Building the Kantorovich potential of five electrons on 11 sites of a square lattice

A finite lattice model has five electrons, at most one per site. The sites are A (2,0), B (1,1), C (2,1), D (3,1), E (0,2), F (1,2), G (3,2), H (0,3), J (1,3), K (2,3), L (1,4):

      A
    B C D
  E F   G
  H J K
    L

The gate-screened pair energy 120(1/r − 1/√(r² + 9)) is rounded to w = 82, 49, 27, 22, 13, 12, 10, 8, 6 at squared distances r² = 1, 2, 4, 5, 8, 9, 10, 13, 17. The mean occupations are ρ = A 0.3, B 0.6, C 0.5, D 0.3, E 0.4, F 0.7, G 0.4, H 0.4, J 0.6, K 0.5, L 0.3. A plan is a mixture of configurations (lists of occupied sites) with these means, and V is the least mean repulsion of any plan. No quantum state with these occupations has less.

The pair energies are
   B  C  D  E  F  G  H  J  K  L
A 49 82 49 13 22 22  8 10 12  6
B    82 27 49 82 22 22 27 22 12
C       82 22 49 49 13 22 27 10
D          10 22 82  8 13 22  8
E             82 12 82 49 22 22
F                27 49 82 49 27
G                   10 22 49 13
H                      82 27 49
J                         82 82
K                            49

Given any potential u on the sites, call a configuration's repulsion minus its sum of u its net energy. If c is the lowest of the 462 net energies, averaging gives V ≥ c + Σ u_i ρ_i. Start from the Fermi–Amaldi potential, 4/5 of Σ_{j≠i} w_ij ρ_j, rounded: u = A 105, B 151, C 157, D 119, E 151, F 186, G 111, H 138, J 175, K 139, L 114. The lowest is BDEKL, with c = 243 − 151 − 119 − 151 − 139 − 114 = −431, so V ≥ −431 + 735.2 = 304.2.

If every lowest configuration has at most k electrons in a set S, but ρ(S) > k, raising u on S by δ gains δ(ρ(S) − k), until a fuller configuration ties. Each step scans many sets for an S with a large gain. It lists the configurations that are lowest, then one that ties with them soonest and its present net energy. A site written twice counts double, and is raised by 2δ.
1. S = BCFJ has ρ = 2.4 but gets 1 from BDEKL. ABEGJ has 2 there, at 275 − 105 − 151 − 151 − 111 − 175 = −418, so δ = 13. Now u = (105, 164, 170, 119, 151, 199, 111, 138, 188, 139, 114), c = −444, V ≥ 322.4.
2. S = ABCFJKL has ρ = 3.5 but gets 3 from ABEGJ, BDEKL. BCEKL has 4 there, at 317 − 164 − 170 − 151 − 139 − 114 = −421, so δ = 23. Now u = (128, 187, 193, 119, 151, 222, 111, 138, 211, 162, 137), c = −513, V ≥ 333.9.
3. S = BCDFHJ has ρ = 3.1 but gets 2 from ABEGJ, BCEKL, BDEKL. BDEJK has 3 there, at 323 − 187 − 119 − 151 − 211 − 162 = −507, so δ = 6. Now u = (128, 193, 199, 125, 151, 228, 111, 144, 217, 162, 137), c = −525, V ≥ 340.5.
4. S = EFHJ has ρ = 2.1 but gets at most 2 from ABEGJ, BCEKL, BDEJK, BDEKL, BDFKL. ACFHJ has 3 there, at 419 − 128 − 199 − 228 − 144 − 217 = −497, so δ = 28. Now u = (128, 193, 199, 125, 179, 256, 111, 172, 245, 162, 137), c = −581, V ≥ 343.3.
5. S = BCFGK has ρ = 2.7 but gets at most 2 from ABEGJ, ACFHJ, ADEFJ, ADFHJ, BDEJK. ACFHK has 3 there, at 338 − 128 − 199 − 256 − 172 − 162 = −579, so δ = 2. Now u = (128, 195, 201, 125, 179, 258, 113, 172, 245, 164, 137), c = −585, V ≥ 344.7.
6. S = ABCDFGJKL has ρ = 4.2 but gets 4 from ABEGJ, ACFHJ, ACFHK, BDEJK, CFGHL. BDFJL has 5 there, at 382 − 195 − 125 − 258 − 245 − 137 = −578, so δ = 7. Now u = (135, 202, 208, 132, 179, 265, 120, 172, 252, 171, 144), c = −613, V ≥ 346.1.
7. S = BCEF has ρ = 2.2 but gets 2 from ABEGJ, ACFHJ, ACFHK, BDEJK, BDFJL, CFGHL. BCEJK has 3 there, at 404 − 202 − 208 − 179 − 252 − 171 = −608, so δ = 5. Now u = (135, 207, 213, 132, 184, 270, 120, 172, 252, 171, 144), c = −623, V ≥ 347.1.
8. S = BFGK has ρ = 2.2 but gets at most 2 from ABEGJ, ACFHJ, ACFHK, BCEJK, BCEJL, BDEJK, BDFJL, CEFGJ, CEFKL, CFGHL. BDFHK has 3 there, at 330 − 207 − 132 − 270 − 172 − 171 = −622, so δ = 1. Now u = (135, 208, 213, 132, 184, 271, 121, 172, 252, 172, 144), c = −625, V ≥ 347.3.
9. S = ABCDFGGJKKL has ρ = 5.1 but gets 5 from ABEGJ, ACFHK, BCEJK, BDEJK, BDFHK, BDFJL, CEFGJ, CEFKL, CFGHL. ABFGJ has 6 there, at 365 − 135 − 208 − 271 − 121 − 252 = −622, so δ = 3. Now u = (138, 211, 216, 135, 184, 274, 127, 172, 255, 178, 147), c = −640, V ≥ 347.6.

No set is short now, yet the lowest configurations still can't be mixed into ρ. Maximizing over all potentials at once, a linear program, gives u = (137, 210, 214, 133, 184, 274, 126, 173, 256, 178, 147), c = −638 and V ≥ 347.7. Its lowest configurations do yield a plan, which attains that bound:
probability | configuration | repulsion | sum of u
0.1 | ABEGJ | 49 + 13 + 22 + 10 + 49 + 22 + 27 + 12 + 49 + 22 = 275 | 913
0.1 | ABFGJ | 49 + 22 + 22 + 10 + 82 + 22 + 27 + 27 + 82 + 22 = 365 | 1003
0.1 | ACFHK | 82 + 22 + 8 + 12 + 49 + 13 + 27 + 49 + 49 + 27 = 338 | 976
0.1 | BCEJK | 82 + 49 + 27 + 22 + 22 + 22 + 27 + 49 + 22 + 82 = 404 | 1042
0.1 | BDEJK | 27 + 49 + 27 + 22 + 10 + 13 + 22 + 49 + 22 + 82 = 323 | 961
0.1 | BDFHK | 27 + 82 + 22 + 22 + 22 + 8 + 22 + 49 + 49 + 27 = 330 | 968
0.1 | BDFJL | 27 + 82 + 27 + 12 + 22 + 13 + 8 + 82 + 27 + 82 = 382 | 1020
0.1 | CEFKL | 22 + 49 + 27 + 10 + 82 + 22 + 22 + 49 + 27 + 49 = 359 | 997
0.1 | CFGHJ | 49 + 49 + 13 + 22 + 27 + 49 + 82 + 10 + 22 + 82 = 405 | 1043
0.1 | CFGHL | 49 + 49 + 13 + 10 + 27 + 49 + 27 + 10 + 13 + 49 = 296 | 934
Hence V = 0.1·275 + 0.1·365 + 0.1·338 + 0.1·404 + 0.1·323 + 0.1·330 + 0.1·382 + 0.1·359 + 0.1·405 + 0.1·296 = 347.7, which is 111.78 below the mean field, Σ_{i<j} w_ij ρ_i ρ_j = 459.48. Relative to that 111.78, the gap was 39% initially, 12% after step 2, 2.7% after step 5, 0.54% after step 7 and 0.089% after step 9.